Quantum bond vibrations in a C₂₅H₁₅⁻ skeleton with six six-membered rings

In a Su–Schrieffer–Heeger model without Coulomb terms, 26 π electrons in all, each of spin ½, move on 25 carbon atoms, bonded along 1–2–3–4–5–6–1, 4–10–11–12–13–14–9–10, 5–7–8–9, 11–21–20–19–18–12, 13–15–16–17–18, 15–25–24–23–22–16. The one-electron matrix h has −t on each of the 30 bonds, and each t is the coordinate of its own untruncated oscillator, with the potential (t − 1)²/κ and the quantum ω. In units of an unstrained bond's hopping, κ = 0.5 and ω = 0.1. Enclose the ground energy E, counted from the free oscillators' zero-point energy.

Bounds are rounded outwards (lower ones down, upper ones up), and both terms of a bond's energy are rounded so as to lower it. The tables' gaps come from the printed numbers.

At t = 1, det(x + h) = x(x − 1)²(x + 1)²(x²⁰ − 28x¹⁸ + 333x¹⁶ − 2207x¹⁴ + 8987x¹² − 23359x¹⁰ + 38939x⁸ − 40647x⁶ + 25028x⁴ − 8051x² + 1024). The occupied Hückel levels are −2.594, −2.322, −2.033, −1.833, −1.531, −1.489, −1.291, −1.141, −1.000, −1.000, −0.690, −0.615, 0, which before rounding give −35.079. A Lewis structure that doubles 2–3, 4–10, 5–6, 7–8, 9–14, 11–21, 12–13, 15–25, 16–22, 17–18, 19–20, 23–24, at t = 1.5, gives E ≤ −12·2.5 = −30.

At any geometry the electrons' energy is at least −tr|X| + μ, with X = h − μ, and tr|X| ≤ tr(A + XA⁻¹X)/2 for every matrix A > 0. That is quadratic in the t's, so H lies above a set of softened harmonic oscillators. For μ = 0 and a diagonal A, each atom adds −A/2. A bond gains −ct², with c the mean of 1/A on its two atoms, and its ground energy is −c/(1 − κc) + (ω/2)(√(1 − κc) − 1).
A = 2.1, as in McClelland's bound, gives E ≥ −25·1.05 − 30(0.625 + 0.0064) = −45.192. Better, take A = 1.9 on the 15 atoms with two bonds and 2.3 on the ten atoms with three bonds:
nine bonds of type 2–2: c = 10/19, 1 − κc = 14/19, energy −0.7143 − 0.0071
twelve bonds of type 2–3: c = 210/437, 1 − κc = 332/437, energy −0.6326 − 0.0065
nine bonds of type 3–3: c = 10/23, 1 − κc = 18/23, energy −0.5556 − 0.0058
So E ≥ −(15·1.9 + 10·2.3)/2 − 9·0.7214 − 12·0.6391 − 9·0.5614 = −44.9644.

From above, relaxing the bonds to t = 1 + κp, with p the bond order, moves the levels to −3.30, −2.98, −2.64, −2.38, −1.99, −1.95, −1.68, −1.46, −1.32, −1.28, −0.92, −0.85, 0, at an elastic cost of 5.235. From the unrounded levels, that determinant gives E ≤ −40.305, and mixing in states with one phonon and one electron–hole pair gives E ≤ −40.382 (40 ms). The unrounded levels' HOMO–LUMO gap goes from 0.615 to 0.852. The tables give upper minus lower bound relative to the upper bound's gain over Hückel, here 5.303. The choice A = |X|, with μ at the Fermi level, makes the inequality exact at one geometry. At the relaxed one its diagonal is 1.77, 1.76, 1.72, 2.03, 2.05, 1.71, 1.71, 1.71, 2.06, 1.95, 2.03, 1.99, 2.02, 1.63, 2.00, 2.07, 1.59, 2.07, 1.67, 1.79, 1.68, 1.70, 1.77, 1.75, 1.73. The first two rows are worked above, and each later bound is a separate certificate with a full matrix A.
A | E ≥ | gap
a number | −45.192 | 91%
by number of bonds | −44.9644 | 86%
|X| with every t ≈ 1.29 | −40.690 | 5.8%
|X| at the relaxed geometry | −40.631 | 4.7%
optimized (80 ms) | −40.619 | 4.5%

At the relaxed geometry the comparison potential touches the true one and is convex, so for classical nuclei that geometry is the global minimum (to 10⁻⁶ in energy). The optimized A leaves frequencies of 0.68 to 0.88 times ω. Against the determinant it loses 0.314, 2.0% of that in the potential's minimum and 98.0% in zero-point energy, while the phonon admixture gains 0.077. Uncertified:
bonds | Hückel p | relaxed t | mean t in the lower bound
1–2, 23–24 | 0.62 | 1.30 | 1.30
1–6, 2–3, 22–23 | 0.71 | 1.36 | 1.36
3–4, 9–14, 16–17 | 0.57 | 1.28 | 1.28
4–5 | 0.53 | 1.27 | 1.27
4–10 | 0.50 | 1.24 | 1.24
5–6 | 0.57 | 1.29 | 1.28
5–7, 8–9 | 0.51 | 1.24 | 1.24
7–8 | 0.77 | 1.40 | 1.39
9–10 | 0.55 | 1.28 | 1.28
10–11 | 0.48 | 1.24 | 1.24
11–12 | 0.54 | 1.27 | 1.27
11–21, 17–18 | 0.58 | 1.29 | 1.29
12–13 | 0.52 | 1.26 | 1.26
12–18 | 0.50 | 1.25 | 1.25
13–14 | 0.62 | 1.32 | 1.31
13–15 | 0.45 | 1.22 | 1.22
15–16 | 0.51 | 1.26 | 1.26
15–25 | 0.60 | 1.30 | 1.30
16–22, 18–19 | 0.55 | 1.27 | 1.27
19–20 | 0.68 | 1.34 | 1.34
20–21 | 0.66 | 1.33 | 1.33
24–25 | 0.69 | 1.35 | 1.35

one change | range of relaxed t | E ≥, relaxed A | E ≥, optimized A | E ≤ | gap
ω = 0.03 | as above | −40.404 | −40.401 | −40.329 | 1.4%
ω = 0.3 | as above | −41.280 | −41.211 | −40.512 | 13%
ω = 0.5 | as above | −41.929 | −41.772 | −40.620 | 21%
ω = 1 | as above | −43.552 | −43.088 | −40.831 | 39%
κ = 0.1 | 1.04 to 1.08 | −36.196 | −36.195 | −36.142 | 5.0%
κ = 0.2 | 1.09 to 1.16 | −37.309 | −37.306 | −37.203 | 4.8%
κ = 0.3 | 1.13 to 1.24 | −38.419 | −38.413 | −38.264 | 4.7%
κ = 1.2 | 1.50 to 1.99 | −48.349 | −48.294 | −47.790 | 4.0%
κ = 1.5 | 1.62 to 2.26 | unstable | −51.582 | −50.967 | 3.9%